Blume–Capel model on the fcc lattice, with J₁, J₃, h and D

The infinite fcc lattice consists of the integer points (x, y, z) with x + y + z even, with metric R² = x² + y² + z². Each site has a spin S = 0 or ±1, and H = Σ J SᵢSⱼ + Σ D Sᵢ² − Σ h Sᵢ, counting each pair once, with couplings labelled by symmetry class.

class | R² | example | pairs per site
1 | 2 | (0,0,0) to (1,1,0) | 6
3 | 6 | (0,0,0) to (2,1,1) | 12

Bound the ground-state energy per site, E₀, for (J₁, J₃, h, D) = (3, −1, 21, 15), (−8, 3, 7, −4), (4, −1, 43, 17), (−2, 2, 23, 17), (3, 1, 56, 5), (5, 2, 54, 19) and (3, 1, 2, 3).

With spatial averages M = ⟨S⟩, Q = ⟨S²⟩ and C = ⟨SᵢSⱼ⟩, the energy per site is E = 6J₁C₁ + 12J₃C₃ − hM + DQ. An inequality that holds in every state of a small cluster can be averaged over all the cluster's symmetry images. That makes it a linear constraint on these moments in any configuration, periodic or not. Below, a, b, c, … are the values on a cluster's sites, in order, and brackets give the classes of their pairs. Each step adds a constraint that the last optimum violates, and minimizes E again. The steps were picked from a wider search, with the final certificate known.

For (3, −1, 21, 15), E = −21M + 15Q + 18C₁ − 12C₃. Term by term, E ≥ −51 at the moments (M, Q, C₁, C₃) = (1, 0, −1, 1).
On the site a (0,0,0), the integer N = a has ⟨N⟩ = M and ⟨N²⟩ = Q, so N(N−1) ≥ 0 gives L₁ = −M + Q ≥ 0. It was −1 at the last optimum; now linear programming gives E ≥ −36 at (1, 1, −1, 1).
On (0,0,0), (1,1,0) [in class 1], (a+b)(a+b−1) ≥ 0 gives L₂ = −M + Q + C₁ ≥ 0. It was −1; now E ≥ −18 at (1, 1, 0, 1).
On the sites of L₂, (a+b−1)(a+b−2) ≥ 0 gives L₃ = 1 − 3M + Q + C₁ ≥ 0. It was −1; now E ≥ −33/2 at (1/2, 1, −1/2, 1).
On the sites of L₂, −a − b + ab ≥ −1 in all 3² states, so L₄ = 1 − 2M + C₁ ≥ 0. It was −1/2; now E ≥ −15 at (1/2, 1/2, 0, 1).
On the triangle a (2,0,0), b (1,1,0), c (0,−1,1) [ab in class 1; ac, bc in 3], (a+b−c)(a+b−c−1) ≥ 0 gives L₅ = −M + 3Q + 2C₁ − 4C₃ ≥ 0. It was −3; now E ≥ −6 at (1/2, 1/2, 0, 1/4).
On (0,0,0), (1,1,0), (1,0,1) [all pairs in class 1], (a+b+c−1)(a+b+c−2) ≥ 0 gives L₆ = 2 − 9M + 3Q + 6C₁ ≥ 0. It was −1; now E ≥ −4 at (2/3, 2/3, 1/3, 1/2).
The certificate is E + 4 = 3L₅ + 2L₆, in which no term is negative. From above, a search of periodic cells suggests S = +1 where 2x + z ≡ 0, 1 mod 4; otherwise S = 0 (4-site cell). Per cell SᵢSⱼ sums to 4 over 24 and 16 over 48 pairs, and the moments are (1/2, 1/2, 1/6, 1/3), so E₀ = −4.
Relative to the ordering energy (a uniformly random configuration’s energy minus this one’s), 10 + 4 = 14, the gap went 336%, 229%, 100%, 89%, 79%, 14%, 0, and dropping one constraint reopens it to 71% (L₅) or 14% (L₆). The simpler choice of S = +1 where y ≡ 0 mod 2; otherwise S = 0 (2-site cell) has moments (1/2, 1/2, 1/6, 1/6), so the certificate's nonzero term is L₅ = 2/3, and it lies 3·(2/3) = 2 above the lower bound.

For (−8, 3, 7, −4), E = −7M − 4Q − 48C₁ + 36C₃. With L₁ to L₆, E ≥ −95 at (1, 1, 1, −1).
On (0,0,0), (2,1,1) [in class 3], (a+b)(a+b−1) ≥ 0 gives L₇ = −M + Q + C₃ ≥ 0. It was −1; now E ≥ −88 at (0, 1, 1, −1).
On (0,0,0), (1,1,0), (−1,0,1) [ab, ac in 1; bc in 3], −ab − ac + bc ≥ −1 in all 3³ states, so L₈ = 1 − 2C₁ + C₃ ≥ 0. It was −2; now E ≥ −40 at (0, 1, 0, −1).
On (1,2,−1), (0,0,0), (2,1,1) [all pairs in class 3], ab + ac + bc ≥ −1 in all 3³ states, so L₉ = 1 + 3C₃ ≥ 0. It was −2; now E ≥ −110/3 at (2/3, 1, 1/3, −1/3).
On the sites of L₇, −a − b + ab ≥ −1 in all 3² states, so L₁₀ = 1 − 2M + C₃ ≥ 0. It was −2/3; now E ≥ −103/3 at (1/3, 1, 1/3, −1/3).
On the centred triangle a (0,1,−1), b (−1,−1,0), c (0,0,0), d (1,0,1) [ac, bc, cd in 1; ab, ad, bd in 3], N = a+b−c+d has ⟨N⟩ = 2M and ⟨N²⟩ = 4Q − 6C₁ + 6C₃, so N(N−1) ≥ 0 gives L₁₁ = −M + 2Q − 3C₁ + 3C₃ ≥ 0. It was −1/3; now E ≥ −32 at (0, 1, 1/3, −1/3).
The certificate is E + 32 = (27/2)L₈ + (1/2)L₉ + 7L₁₁ + 18(1 − Q). Take S = −1 where z ≡ 0, 1 mod 4; otherwise S = +1 (4-site cell). Per cell SᵢSⱼ sums to 8 over 24 and −16 over 48 pairs, which matches the optimum, so E₀ = −32.
Relative to the ordering energy, −8/3 + 32 = 88/3, the gap went 215%, 191%, 27%, 16%, 8.0%, 0, and dropping one constraint reopens it to 44% (L₈), 3.4% (L₉) or 8.0% (L₁₁). As M = (3/2)L₈ + (1/2)L₉ − L₁₁ − 2(1 − Q), any configuration within ε of E₀ has −(1/7)ε ≤ M ≤ ε.

For (4, −1, 43, 17), E = −43M + 17Q + 24C₁ − 12C₃. With L₁ to L₁₁, E ≥ −46/3 at (2/3, 2/3, 1/3, 1/2).
On the tetrahedron a (0,−1,−1), b (2,0,0), c (1,1,0), d (1,0,1) [bc, bd, cd in 1; ab, ac, ad in 3], N = b+c+d−a has ⟨N⟩ = 2M and ⟨N²⟩ = 4Q + 6C₁ − 6C₃, so (N−1)(N−2) ≥ 0 gives L₁₂ = 1 − 3M + 2Q + 3C₁ − 3C₃ ≥ 0. It was −1/6; now E ≥ −44/3 at (2/3, 2/3, 1/3, 4/9).
On the regular tetrahedron a (0,0,0), b (1,1,0), c (1,0,1), d (0,1,1) [all pairs in class 1], N = a+b+c+d has ⟨N⟩ = 4M and ⟨N²⟩ = 4Q + 12C₁, so (N−2)(N−3) ≥ 0 gives L₁₃ = 3 − 10M + 2Q + 6C₁ ≥ 0. It was −1/3; now E ≥ −29/2 at (3/4, 3/4, 1/2, 7/12).
The certificate is E + 29/2 = 8L₁ + 9L₄ + 4L₁₂ + (1/2)L₁₃. Take S = 0 where 2x + z ≡ 0 mod 4; otherwise S = +1 (4-site cell). Per cell SᵢSⱼ sums to 12 over 24 and 28 over 48 pairs, which matches the optimum, so E₀ = −29/2.
Relative to the ordering energy, 34/3 + 29/2 = 155/6, the gap went 3.2%, 0.65%, 0, and dropping one constraint reopens it to 0.48% (L₄), 1.9% (L₁₂) or 0.65% (L₁₃). Dropping just L₁ costs nothing. For general couplings the multipliers are (h + D − 12J₁ − 4J₃)/2 on L₁, (3h − 24J₁ − 36J₃ − 3D)/2 on L₄, −4J₃ on L₁₂ and (12J₁ + 20J₃ − h + D)/4 on L₁₃. Varying h alone, the proof holds for 37 ≤ h ≤ 45. Below 37 the structure is beaten by S = +1 where 2x + z ≡ 0, 1 mod 4; otherwise S = 0 (4-site cell), with moments (1/2, 1/2, 1/6, 1/3). Above 45 it is beaten by S = +1 everywhere, with moments (1, 1, 1, 1).

For (−2, 2, 23, 17), E = −23M + 17Q − 12C₁ + 24C₃. With L₁ to L₁₃, E ≥ −5 at (1/2, 1/2, 1/6, 0).
On the sites of L₉, (a+b+c−1)(a+b+c−2) ≥ 0 gives L₁₄ = 2 − 9M + 3Q + 6C₃ ≥ 0. It was −1; now E ≥ −10/3 at (1/3, 1/3, 1/9, 0).
The certificate is E + 10/3 = 2L₁ + 2L₇ + 4L₁₁ + (5/3)L₁₄. Take S = +1 where z ≡ 0 mod 3; otherwise S = 0 (3-site cell). Per cell SᵢSⱼ sums to 2 over 18 and 0 over 36 pairs, which matches the optimum, so E₀ = −10/3.
Relative to the ordering energy, 34/3 + 10/3 = 44/3, the gap went 11%, 0, and dropping one constraint reopens it to 2.4% (L₁), 1.1% (L₇), 32% (L₁₁) or 11% (L₁₄). For general couplings the multipliers are (h + D − 6J₁ − 24J₃)/2 on L₁, 8J₁ + 12J₃ − h + D on L₇, −2J₁ on L₁₁ and (h − 2J₁ − D)/6 on L₁₄. Varying D alone, the proof holds for 15 ≤ D ≤ 27. Below 15 the structure is beaten by S = +1 where z ≡ 0, 1 mod 4; otherwise S = 0 (4-site cell), with moments (1/2, 1/2, 1/3, 1/6). Above 27 it is beaten by S = 0 everywhere, with moments (0, 0, 0, 0).

For (3, 1, 56, 5), E = −56M + 5Q + 18C₁ + 12C₃. With L₁ to L₁₄, E ≥ −93/4 at (3/4, 3/4, 1/2, 1/2).
The certificate is E + 93/4 = (1/2)L₁ + (9/2)L₄ + 12L₁₀ + (9/4)L₁₃. Take S = 0 at (0,0,0); otherwise S = +1, with periods (2,0,0), (0,2,0), (0,0,2) (4-site cell). Per cell SᵢSⱼ sums to 12 over 24 and 24 over 48 pairs, which matches the optimum, so E₀ = −93/4.
Relative to the ordering energy, 10/3 + 93/4 = 319/12, dropping one constraint reopens the gap to 1.9% (L₄), 5.6% (L₁₀) or 2.8% (L₁₃). Dropping just L₁ costs nothing. The simpler choice of S = +1 everywhere has moments (1, 1, 1, 1), so the certificate's nonzero term is L₁₃ = 1, and it lies (9/4)·1 = 9/4 above the lower bound.

For (5, 2, 54, 19), E = −54M + 19Q + 30C₁ + 24C₃. With L₁ to L₁₄, E ≥ −35/2 at (1/6, 1/2, −1/3, −1/3).
On the sites of L₁₂, N = a+b+c+d has ⟨N⟩ = 4M and ⟨N²⟩ = 4Q + 6C₁ + 6C₃, so (N−1)(N−2) ≥ 0 gives L₁₅ = 1 − 6M + 2Q + 3C₁ + 3C₃ ≥ 0. It was −1; now E ≥ −21/2 at (−1/6, 5/6, −1, −2/9).
On the sites of L₁₃, N = a+b+c+d has ⟨N⟩ = 4M and ⟨N²⟩ = 4Q + 12C₁, so (N−1)(N−2) ≥ 0 gives L₁₆ = 1 − 6M + 2Q + 6C₁ ≥ 0. It was −7/3; now E ≥ −35/4 at (1/4, 1/4, 0, 0).
The certificate is E + 35/4 = (3/2)L₂ + 8L₁₅ + (3/4)L₁₆. Take S = +1 at (0,0,0); otherwise S = 0, with periods (2,0,0), (0,2,0), (0,0,2) (4-site cell). Per cell SᵢSⱼ sums to 0 over 24 and 0 over 48 pairs, which matches the optimum, so E₀ = −35/4.
Relative to the ordering energy, 38/3 + 35/4 = 257/12, the gap went 41%, 8.2%, 0, and dropping one constraint reopens it to 18% (L₁₅) or 8.2% (L₁₆). Dropping just L₂ costs nothing. For general couplings the multipliers are h − 6J₁ − 12J₃ on L₁, (12J₁ + 24J₃ − 3h + 3D)/2 on L₂, 4J₃ on L₁₅ and (h − 16J₃ − D)/4 on L₁₆. Varying D alone, the proof holds for 18 ≤ D ≤ 22. Below 18 the structure is beaten by S = −1 at (0,0,0); otherwise S = +1, with periods (2,0,0), (0,2,0), (0,0,2) (4-site cell), with moments (1/2, 1, 0, 0).

For (3, 1, 2, 3), E = −2M + 3Q + 18C₁ + 12C₃. With L₁ to L₁₆, E ≥ −20 at (−1, 0, −1, −1/3).
On the sites of L₂, (a+b)(a+b+1) ≥ 0 gives L₁₇ = M + Q + C₁ ≥ 0. It was −2; now E ≥ −14 at (−1/4, 1, −3/4, −1/3).
On the sites of L₁₃, N = a+b+c+d has ⟨N⟩ = 4M and ⟨N²⟩ = 4Q + 12C₁, so N(N−1) ≥ 0 gives L₁₈ = −M + Q + 3C₁ ≥ 0. It was −1; now E ≥ −9 at (−1/2, 1, −1/2, −1/3).
On the sites of L₁₃, N = a+b+c+d has ⟨N⟩ = 4M and ⟨N²⟩ = 4Q + 12C₁, so N(N+1) ≥ 0 gives L₁₉ = M + Q + 3C₁ ≥ 0. It was −1; now E ≥ −7 at (0, 1, −1/3, −1/3).
The certificate is E + 7 = 4L₉ + 4L₁₈ + 2L₁₉ + 3(1 − Q). Take S = −1 where y ≡ 0 mod 2; otherwise S = +1 (2-site cell). Per cell SᵢSⱼ sums to −4 over 12 and −8 over 24 pairs, which matches the optimum, so E₀ = −7.
Relative to the ordering energy, 2 + 7 = 9, the gap went 144%, 78%, 22%, 0, and dropping one constraint reopens it to 76% (L₉), 11% (L₁₈) or 22% (L₁₉). As M = −(1/2)L₁₈ + (1/2)L₁₉, any configuration within ε of E₀ has −(1/8)ε ≤ M ≤ (1/4)ε.

The searches whose results were kept took 0.9 s.